Testing second-order perturbation theory for a linear rotor in an axial field

(a) A linear rotor has H = L² + V with V = −4 cos θ, in units of its rotational constant. E₀ is its lowest energy with L_z = 1. Let C be the energy through second order in P = V. First order is too high and the second-order term is negative, which suggests E₀ ≥ C. Prove or refute this.
(b) As in (a), with V = −6 cos θ.

Bounds are rounded outwards (lower ones down, upper ones up). Gaps and percentages come from the rounded numbers as printed.

(a) Writing ψ = f(θ) sin θ e^(iϕ) turns H into −∇² + V on f, where ∇²f = f″ + 3f′ cot θ, with weight sin³θ, and V gains the constant 2. With c = cos θ ∈ [−1, 1] and the constant 2 included, V = 2 − 4c.

Without P = −4c the state is φ = 1, at energy 2. Averaging over the normalized measure, ⟨cⁿ⁺²⟩/⟨cⁿ⟩ = (n + 1)/(n + 5) and odd moments vanish, so ⟨c²⟩ = 1/5. Then the first order is ⟨−4c⟩ = 0. The correction gφ solves −∇²g = 4c, and matching powers gives g = c. The second order is
  ⟨gP⟩ = ⟨−4c²⟩ = −4/5
so C = 2 − 4/5 = 6/5 = 1.2.

For real W(θ), integrating ‖f′ + Wf‖² by parts gives H = A†A + U, with A = d/dθ + W and U = V + div W − W², where div W = W′ + 3W cot θ. As A†A ≥ 0, E₀ ≥ inf U, and a number lies under U if the difference can be written with no negative term. With W = (bc + a) sin θ, U = b²c⁴ + 2abc³ + (a² − b² + 5b)c² + (−2ab + 4a − 4)c − a² − b + 2, and inf U is largest near a = 0.929 and b = −0.117. For W = (15/16 − c/8) sin θ,
  div W = −5c²/8 + 15c/4 + 1/8 and W² = −c⁴/64 + 15c³/64 − 221c²/256 − 15c/64 + 225/256
  U = c⁴/64 − 15c³/64 + 61c²/256 − c/64 + 319/256
  U − 31/25 = (25/2496)(c − 39/50)² + c²(1 − c)(7/32 − c/64) + 95c²/9984 ≥ 0
so E₀ ≥ 31/25 = 1.24. That exceeds C, so the claim is true here.

Upper bound. The mean energy of any trial state is at least E₀. Take f = 1 + c, so that f′ = −sin θ. Averaging over the normalized measure, ⟨cⁿ⁺²⟩/⟨cⁿ⟩ = (n + 1)/(n + 5) and odd moments vanish, so ⟨c²⟩ = 1/5. Then
  norm = ⟨c² + 2c + 1⟩ = 1/5 + 1 = 6/5
  kinetic = ⟨−c² + 1⟩ = −1/5 + 1 = 4/5
  potential = ⟨−4c³ − 6c² + 2⟩ = −6/5 + 2 = 4/5
and E₀ ≤ (4/5 + 4/5)/(6/5) = 4/3 < 1.3334.

A more flexible state does better. Take f = 1 + c + 2c²/5, so that f′ = (−4c/5 − 1) sin θ. With ⟨c⁴⟩ = 3/35 as well,
  norm = ⟨4c⁴/25 + 4c³/5 + 9c²/5 + 2c + 1⟩ = 12/875 + 9/25 + 1 = 1202/875
  kinetic = ⟨−16c⁴/25 − 8c³/5 − 9c²/25 + 8c/5 + 1⟩ = −48/875 − 9/125 + 1 = 764/875
  potential = ⟨−16c⁵/25 − 72c⁴/25 − 28c³/5 − 22c²/5 + 2⟩ = −216/875 − 22/25 + 2 = 764/875
and E₀ ≤ (764/875 + 764/875)/(1202/875) = 764/601 < 1.2713.

So 1.2400 ≤ E₀ ≤ 1.2713, a gap of 0.59% of the height above the bottom of the well (5.27). Numerically (uncertified) E₀ ≈ 1.26985. On the same scale the lower bound misses it by 0.57%, and the upper bounds 1.3334 and 1.2713 by 1.2% and 0.028%. C = 1.2 lies below the numerical E₀ by 1.3% of that scale.

(b) With c = cos θ ∈ [−1, 1] and the constant 2 included, V = 2 − 6c.

Without P = −6c the state is φ = 1, at energy 2. Averaging over the normalized measure, ⟨cⁿ⁺²⟩/⟨cⁿ⟩ = (n + 1)/(n + 5) and odd moments vanish, so ⟨c²⟩ = 1/5. Then the first order is ⟨−6c⟩ = 0. The correction gφ solves −∇²g = 6c, and matching powers gives g = 3c/2. The second order is
  ⟨gP⟩ = ⟨−9c²⟩ = −9/5
so C = 2 − 9/5 = 1/5 = 0.2.

With W = a sin θ, U = a²c² + (4a − 6)c + 2 − a², and inf U is largest near a = 1.18. For W = (5/4) sin θ,
  div W = 5c and W² = 25/16 − 25c²/16
  U = 25c²/16 − c + 7/16
  U − 13/48 = 25c²/16 − c + 1/6 = (3/2)(c − 1/3)² + c²/16 ≥ 0
so E₀ ≥ 13/48 > 0.270. That exceeds C, so the claim is true here.

Upper bound. Take f = 1 + c, so that f′ = −sin θ. Averaging over the normalized measure, ⟨cⁿ⁺²⟩/⟨cⁿ⟩ = (n + 1)/(n + 5) and odd moments vanish, so ⟨c²⟩ = 1/5. Then
  norm = ⟨c² + 2c + 1⟩ = 1/5 + 1 = 6/5
  kinetic = ⟨−c² + 1⟩ = −1/5 + 1 = 4/5
  potential = ⟨−6c³ − 10c² − 2c + 2⟩ = −2 + 2 = 0
and E₀ ≤ (4/5)/(6/5) = 2/3 < 0.667.

A more flexible state does better. Take f = 1 + 3c/2 + 3c²/4, so that f′ = (−3c/2 − 3/2) sin θ. With ⟨c⁴⟩ = 3/35 as well,
  norm = ⟨9c⁴/16 + 9c³/4 + 15c²/4 + 3c + 1⟩ = 27/560 + 3/4 + 1 = 1007/560
  kinetic = ⟨−9c⁴/4 − 9c³/2 + 9c/2 + 9/4⟩ = −27/140 + 9/4 = 72/35
  potential = ⟨−27c⁵/8 − 99c⁴/8 − 18c³ − 21c²/2 + 2⟩ = −297/280 − 21/10 + 2 = −65/56
and E₀ ≤ (72/35 − 65/56)/(1007/560) = 502/1007 < 0.499.

So 0.270 ≤ E₀ ≤ 0.499, a gap of 3.5% of the height above the bottom of the well (6.49). Numerically (uncertified) E₀ ≈ 0.4895. On the same scale the lower bound misses it by 3.4%, and the upper bounds 0.667 and 0.499 by 2.7% and 0.15%. C = 0.2 lies below the numerical E₀ by 4.5% of that scale.